Weighted clusters for the spin-1/2 Heisenberg model on the maple-leaf lattice with centred hexagons, J = (1, 0.4, 1, 0.8)

Spins 1/2 sit on the infinite maple-leaf lattice with centred hexagons. Its 2D cell has seven sites (A1 to A6, B), and A5(0,−1) is A5 shifted by (0,−1) cells. Each cell's 21 bonds form four symmetry classes:
class 1, J₁ = 1: A1–A3, A1–A4, A2–A5(0,−1), A2–A6(0,−1), A3–A4, A5–A6 (making triangles)
class 2, J₂ = 0.4: A1–A2, A3–A6, A4–A5(1,0) (making dimers)
class 3, J₃ = 1: A1–A5(1,0), A1–A6(0,−1), A2–A3, A2–A4(−1,−1), A3–A5, A4–A6 (making hexagons)
class 4, J₄ = 0.8: A1–B(1,0), A2–B, A3–B, A4–B(1,1), A5–B, A6–B(1,1) (spokes, making six-arm stars)
H = Σ J Sᵢ·Sⱼ counts each bond once, with ħ = 1. Bound the ground-state energy per site, e.

Bounds are rounded outwards (lower ones down, upper ones up). Unless stated otherwise, gaps and percentages come from the printed numbers.

Let c₁, c₂, c₃, c₄ be the means of ⟨S·S⟩ over each class. Then e = (6/7)c₁ + (6/35)c₂ + (6/7)c₃ + (24/35)c₄. Adding angular momenta shows 2c₃ ≥ −1 on a two-arm star (A1, A5(1,0), A6(0,−1)), c₃ + 2c₄ ≥ −3/4 on a triangle (A1, A6(0,−1), B(1,0)), c₁ + c₂ + c₃ ≥ −3/4 on a triangle (A1, A2, A3) and 3c₁ ≥ −3/4 on a triangle (A1, A3, A4). Multiplying by 6/35, 12/35, 6/35 and 8/35 and summing gives e ≥ −0.7286.

Any state bounds e from above. These repeat a unit along the given cell vectors, perhaps with commuting or disjoint gates on top, so that interval arithmetic can evaluate them on the infinite lattice.
optimized unit | repeated by | e ≤
21 unentangled spins | (1,2) (1,−1) | −0.3379
21 spins with 63 commuting gates exp(−iθSᶻSᶻ), one a bond, in local axes | (1,2) (1,−1) | −0.4612
one 16-site and one 12-site cluster | (2,0) (1,2) | −0.4423
one 14-site and one 7-site cluster joined by four 4-site, one 3-site and one 2-site gate | (1,2) (1,−1) | −0.4768

For Anderson's cluster bound, spread one cell's total couplings, 6 for c₁, 1.2 for c₂, 6 for c₃ and 4.8 for c₄, over the matching terms in a cluster, to make an operator W. Averaged over its symmetry copies, ⟨W⟩ = 7e in the ground state, so e ≥ λ/7 for its lowest eigenvalue λ. The weights can be tuned, and other terms added with weights that cancel over equivalent places, since neither changes that average. These are five of 46 clusters tried with tuned weights, each the best trade-off of bound and simplicity in its size range, except V, picked as a weaker contrast:
I, A1 with five of its six neighbours: A1, A5(1,0), B(1,0), A4, A6(0,−1), A3
II, A1 with its six neighbours and one further site: A1, A5(1,0), B(1,0), A4, A6(0,−1), A2, A3, A4(0,−1)
III, a triangle with eight of its nine neighbours: A1, A2, A3, A6(0,−1), A4, A5(1,0), B(1,0), B, A4(−1,−1), A5(0,−1), A5
IV, a triangle with its nine neighbours and one further site: A1, A2, A3, A6(0,−1), A4, A5(1,0), B(1,0), B, A4(−1,−1), A5(0,−1), A5, A6, A4(0,−1)
V, B with its six neighbours and six further sites: B, A2, A3, A5, A1(−1,0), A4(−1,−1), A6(−1,−1), A1, A6, A2(−1,0), A4(−1,0), A5(0,−1), A3(−1,−1)

The table has certified lower bounds on e, with the number of free weights in brackets. The gap is from a row's best bound to the best trial state's energy, relative to that energy's magnitude, 0.4768.
cluster | sites | bonds by class | equal weights | tuned weights | added pair terms | added four-site terms | gap | seconds
I | 6 | 3+1+2+3 | −0.8268 | −0.5937 (5) | none free | none free | 25% | <0.1
II | 8 | 4+2+4+4 | −0.6972 | −0.5717 (10) | −0.5707 (14) | −0.5659 (32) | 19% | 0.2
III | 11 | 6+3+5+7 | −0.6333 | −0.5580 (17) | −0.5533 (34) | not run | 16% | 0.7
IV | 13 | 7+4+7+8 | −0.6341 | −0.5494 (22) | −0.5441 (53) | not run | 14% | 7
V | 13 | 6+6+6+6 | −0.7569 | none free | none free | none free | 59% | 0.3
On IV, tuned weights close 54% of the gap from −0.6341 and added pair terms 3.4%. The 11 sites of III beat the 13 of V by 0.2036.

Number the sites of II from 1 to 8. Each row's terms share its weight evenly.
for | terms | equal weight | mean in a ground state of that W | tuned weight
c₁ | 1–4 | 1.5 | −0.099 | 2.18
c₁ | 1–7 | 1.5 | −0.266 | 2.33
c₁ | 4–7 | 1.5 | −0.255 | 1
c₁ | 5–6 | 1.5 | −0.394 | 0.49
c₂ | 1–6 | 0.6 | 0.169 | 1.03
c₂ | 2–4 | 0.6 | −0.473 | 0.17
c₃ | 1–2 | 1.5 | −0.134 | 2.41
c₃ | 1–5 | 1.5 | −0.414 | 2.83
c₃ | 5–8 | 1.5 | −0.282 | 0.46
c₃ | 6–7 | 1.5 | −0.520 | 0.3
c₄ | 1–3 | 1.2 | −0.220 | 2.52
c₄ | 2–3 | 1.2 | −0.310 | 0.85
c₄ | 3–5 | 1.2 | 0.034 | 1.19
c₄ | 3–8 | 1.2 | −0.465 | 0.24
Equal weights let c₄ be −0.465 on 3–8 but 0.034 on the equivalent 3–5. Tuning gives these two terms the weights 0.24 and 1.2, and both means become −0.136 in a mixture of the tuned W's lowest states. For total Sᶻ = 0, 1, 2, 3, 4, W's lowest levels are −4.0022, −4.0022, −3.8552, −3.3603, 4.5000. With these rounded weights, interval Cholesky factorization proves W ≥ −4.0023, so e ≥ −0.5718. The table's −0.5717 comes from a separate certificate, with the weights tuned to seven decimals.

That optimum still tells apart operators that the lattice makes equivalent. Added terms equalize the sets (a), (b) and (c) in turn, each the best of up to four tried, using three of the four further free weights.
set | added terms | mean just before its turn | weight
(a) | S·S on 4–5 | −0.005 | 0.12
(a) | S·S on 6–8 | −0.055 | −0.12
(b) | S·S on 1–8 | 0.226 | −0.37
(b) | S·S on 2–5 | 0.237 | 0.37
(c) | S·S on 2–7 | 0.200 | −0.19
(c) | S·S on 4–6 | 0.212 | 0.19
The 14 earlier weights are now 2.12, 2.36, 1.08, 0.44, 1.2, 0, 2.54, 2.82, 0.31, 0.33, 2.52, 0.99, 1.07, 0.22. With this rounding, W ≥ −3.9956, so e ≥ −0.5708, a gain of 0.001. With unrounded weights, the three steps bring 57%, 26% and 17% of the gain. The table's −0.5707 comes from a separate certificate, with all 14 free weights tuned to seven decimals.

The best lower bound is the table's entry for IV with added pair terms, whose certificate isn't printed. So −0.5441 ≤ e ≤ −0.4768, which is 0.1389 to 0.2062 below the unentangled state's −0.3379. Diagonalizing 14 sites with periods (1,2) (1,0) gives an uncertified −0.4994.
uncertified mean | optimum of cluster IV | best trial state | difference × coefficient in e
c₁ | −0.1903 | −0.1680 | 0.0191
c₂ | −0.0150 | 0.0043 | 0.0033
c₃ | −0.3319 | −0.3071 | 0.0213
c₄ | −0.1369 | −0.1027 | 0.0235
The last column adds up to 0.0672, which differs from cluster IV's gap of 0.0673 owing to rounding.

Retuning cluster IV, without added terms, at other values of J₄ gives these bounds, beside its uncertified means:
J₄ | e ≥ | c₁ | c₂ | c₃ | c₄
0.2 | −0.5136 | −0.18 | 0.08 | −0.43 | −0.02
0.4 | −0.5190 | −0.18 | 0.06 | −0.41 | −0.05
0.6 | −0.5304 | −0.19 | 0.02 | −0.38 | −0.09
1 | −0.5761 | −0.19 | −0.07 | −0.29 | −0.18
1.2 | −0.6096 | −0.20 | −0.09 | −0.24 | −0.21
1.6 | −0.6910 | −0.20 | −0.14 | −0.17 | −0.25
Used as a trial state at another J₄, the original ground state has energy e + ((6/7)c₄)(J₄ − 0.8), which can't be below that row's bound. Since e ≤ −0.4768, J₄ = 1.6 gives c₄ ≥ (−0.6910 + 0.4768)/(24/35) ≥ −0.313 and J₄ = 0.2 gives c₄ ≤ (−0.5136 + 0.4768)/(−18/35) ≤ 0.072.